Delsarte–Yudin bounds for 250 particles on the sphere S⁶ with the Riesz repulsion 1/r⁴

N = 250 classical particles lie on the unit sphere in ℝ⁷, and r is the chord between two. The energy E sums 1/r⁴ over all 31125 pairs, and E₀ is its minimum.

Bounds are rounded outwards (lower ones down, upper ones up). Gaps come from the printed bounds, and shares of the gap are rounded so that they add up.

With t = x·y = 1 − r²/2, a pair has f(t) = 1/(2 − 2t)². The zonal polynomials of S⁶ are P₁ = t, P₂ = (7t² − 1)/6, P₃ = (3t³ − t)/2, P₄ = (33t⁴ − 18t² + 1)/16, P₅ = (143t⁵ − 110t³ + 15t)/48, P₆ = (143t⁶ − 143t⁴ + 33t² − 1)/32, P₇ = (221t⁷ − 273t⁵ + 91t³ − 7t)/32, … By the addition theorem, each structure factor S_k = 1 + (1/125) Σ_pairs P_k(t) is a sum of squares. For h = Σ c_k P_k,
E = 31250 c₀ − 125 h(1) + Σ_pairs (f − h) + 125 Σ_(k≥1) c_k S_k,
so E₀ ≥ 31250 c₀ − 125 h(1) if h ≤ f and c₁, c₂, … ≥ 0.

Where should h touch f? The uniform moments are ⟨t^j⟩ = 0, 1/7, 0, 1/21, 0, 5/231, 0, 5/429, … If S₁ to S_m vanished, a particle's 249 partners would have Σ t^j = 250⟨t^j⟩ − 1 = −1, 243/7, −1, 229/21, −1, 1019/231, −1, 821/429, … up to j = m. Rule m, the Gauss or Radau quadrature for these sums, puts w partners at each root t of a polynomial. As f's derivatives are nonnegative, its Hermite interpolant there is an h ≤ f. Each has c_k ≥ 0, and proves E₀ ≥ 125 Σ w f. The last column is the rule's own 1 + Σ w P_(m+1)(t), which no real configuration can make negative. All entries are calculated from the unrounded t and w.
m | polynomial | t (w) | f(t) | lower bound | S_(m+1)
1 | 249t + 1 | −0.004 (249) | 0.2480 | 7719 | −40
2 | (t + 1)(434t − 59) | −1 (30.68), 0.136 (218.32) | 0.06250, 0.3349 | 9377 | −44
3 | 847t² + 21t − 118 | −0.386 (121.71), 0.361 (127.29) | 0.1302, 0.6124 | 11724 | −12
4 | (t + 1)(531t² − 97t − 59) | −1 (6.75), −0.254 (144.82), 0.437 (97.43) | 0.06250, 0.1589, 0.7886 | 12533 | −13
5 | 645t³ + 63t² − 201t − 7 | −0.593 (48.94), −0.035 (138.14), 0.530 (61.91) | 0.09856, 0.2336, 1.129 | 13376 | −4.1
6 | (t + 1)(3201t³ − 369t² − 873t + 41) | −1 (1.86), −0.492 (68.4), 0.046 (127.79), 0.561 (50.95) | 0.06250, 0.1123, 0.2749, 1.296 | 13622 | −3.1
7 | 2277t⁴ + 924t³ − 990t² − 252t + 41 | −0.746 (14.86), −0.356 (79.6), 0.117 (110.5), 0.580 (44.05) | 0.08197, 0.1359, 0.3204, 1.418 | 13740 | 1.1
At m = 8 the rule needs w = −3.7 at t = −1. Rule 7 has S₉ = 4.5, S₁₀ = 1.2, S₁₁ = −2.0, S₁₂ = 1.1, S₁₃ = 2.0.

For an explicit h of degree 6, round the nodes to −1, −0.5, −0.5, 0.05, 0.05, 0.55, 0.55 (doubled where h is tangent). Calculated unrounded and shown to 5 decimals, f's divided differences are
order 0: 0.0625, 0.11111, 0.11111, 0.27701, 0.27701, 1.23457, 1.23457
order 1: 0.09722, 0.14815, 0.30163, 0.58318, 1.91512, 5.48697
order 2: 0.10185, 0.27906, 0.5119, 2.66389, 7.1437
order 3: 0.16877, 0.42334, 2.04951, 8.95962
order 4: 0.24245, 1.54873, 6.58106
order 5: 0.84276, 4.79269
order 6: 2.54834
h = 0.0625 + 0.09722(t + 1) + 0.10185(t + 1)(t + 0.5) + 0.16877(t + 1)(t + 0.5)² + 0.24245(t + 1)(t + 0.5)²(t − 0.05) + 0.84276(t + 1)(t + 0.5)²(t − 0.05)² + 2.54834(t + 1)(t + 0.5)²(t − 0.05)²(t − 0.55)
= 0.24946 + 0.52024t + 0.58982t² + 0.38467t³ + 1.86281t⁴ + 4.28302t⁵ + 2.54834t⁶
= 0.47758 + 1.2974 P₁ + 2.06385 P₂ + 2.45287 P₃ + 2.13874 P₄ + 1.43766 P₅ + 0.57026 P₆.
Here f − h = (t + 1)(t + 0.5)²(t − 0.05)²(t − 0.55)² f⁽⁷⁾(ξ)/5040 ≥ 0, h(1) = 10.43836 and E₀ ≥ 13619.

Rule 7 violates S₁₁ ≥ 0. Linear programs go further, with h ≤ f proved in interval arithmetic.
degree | k > 7 held at S_k ≈ 0 | nearest shells t (w) with w ≥ 0.01, uncertified | lower bound | next S_k ≤ −0.002 (k ≤ 24) | seconds
11 | 11 | −0.223 (63.04), 0.148 (96.96), 0.585 (42.26) | 13759 | S₁₂ = −0.27 | 0.08
12 | 11, 12 | −0.202 (59.14), 0.151 (95.17), 0.585 (42.19) | 13759 | – | 0.06

The best of 176 numerical descents has, numerically, 250 inequivalent sites, with t from −0.969 to 0.714. Its verified energy gives 13759 ≤ E₀ ≤ 13867. Random positions average 19453, so the correlation energy (the amount that the upper bound saves) is 5586. Relative to the correlation energy, the gap is 110% at degree 1, 80% at 2, 38% at 3, 24% at 4, 8.8% at 5, 4.4% at 6, 2.3% at 7, 1.9% at 11 and 1.9% at 12.

Of the remaining gap of 108, Σ (f − h) supplies 62.0% (all shares are uncertified, and from unrounded values). Here the trial's pairs are assigned to the relaxed optimum's nearest shell in t:
r | partners, relaxed | partners, trial | share of gap
0.911 | 42.2 | 44.91 | 48.0%
1.303 | 95.2 | 93.53 | 8.0%
1.550 | 59.1 | 56 | 1.1%
1.724 | 44.3 | 45.45 | 1.0%
1.897 | 8.22 | 9.11 | 3.9%
The S_k supply 38.0%, with 2.6% from those that the next table leaves out. Forbidding P_k at degree 12 adds the last column to the relative gap. A 0 means zero within the solvers' tolerance.
k | c_k | relaxed S_k | trial S_k | share of gap | loss
1 | 1.38 | 0 | 3.2×10⁻⁵ | under 0.1% | 176%
2 | 2.31 | 0 | 0.0011 | 0.3% | 96%
5 | 2.22 | 0 | 0.0095 | 2.5% | 18%
6 | 1.26 | 0 | 0.041 | 6.1% | 5.6%
7 | 0.495 | 0 | 0.36 | 20.6% | 1.6%
8 | 0 | 1.8 | 2.1 | 0% | 0
9 | 0 | 3.3 | 2.1 | 0% | 0
10 | 0 | 0.94 | 0.76 | 0% | 0
11 | 0.103 | 0 | 0.49 | 5.9% | 0.34%

No slack term can exceed the gap, so a ground state has every r ≥ 0.3 (by interval bounds on the last f − h; the trial's least is 0.756).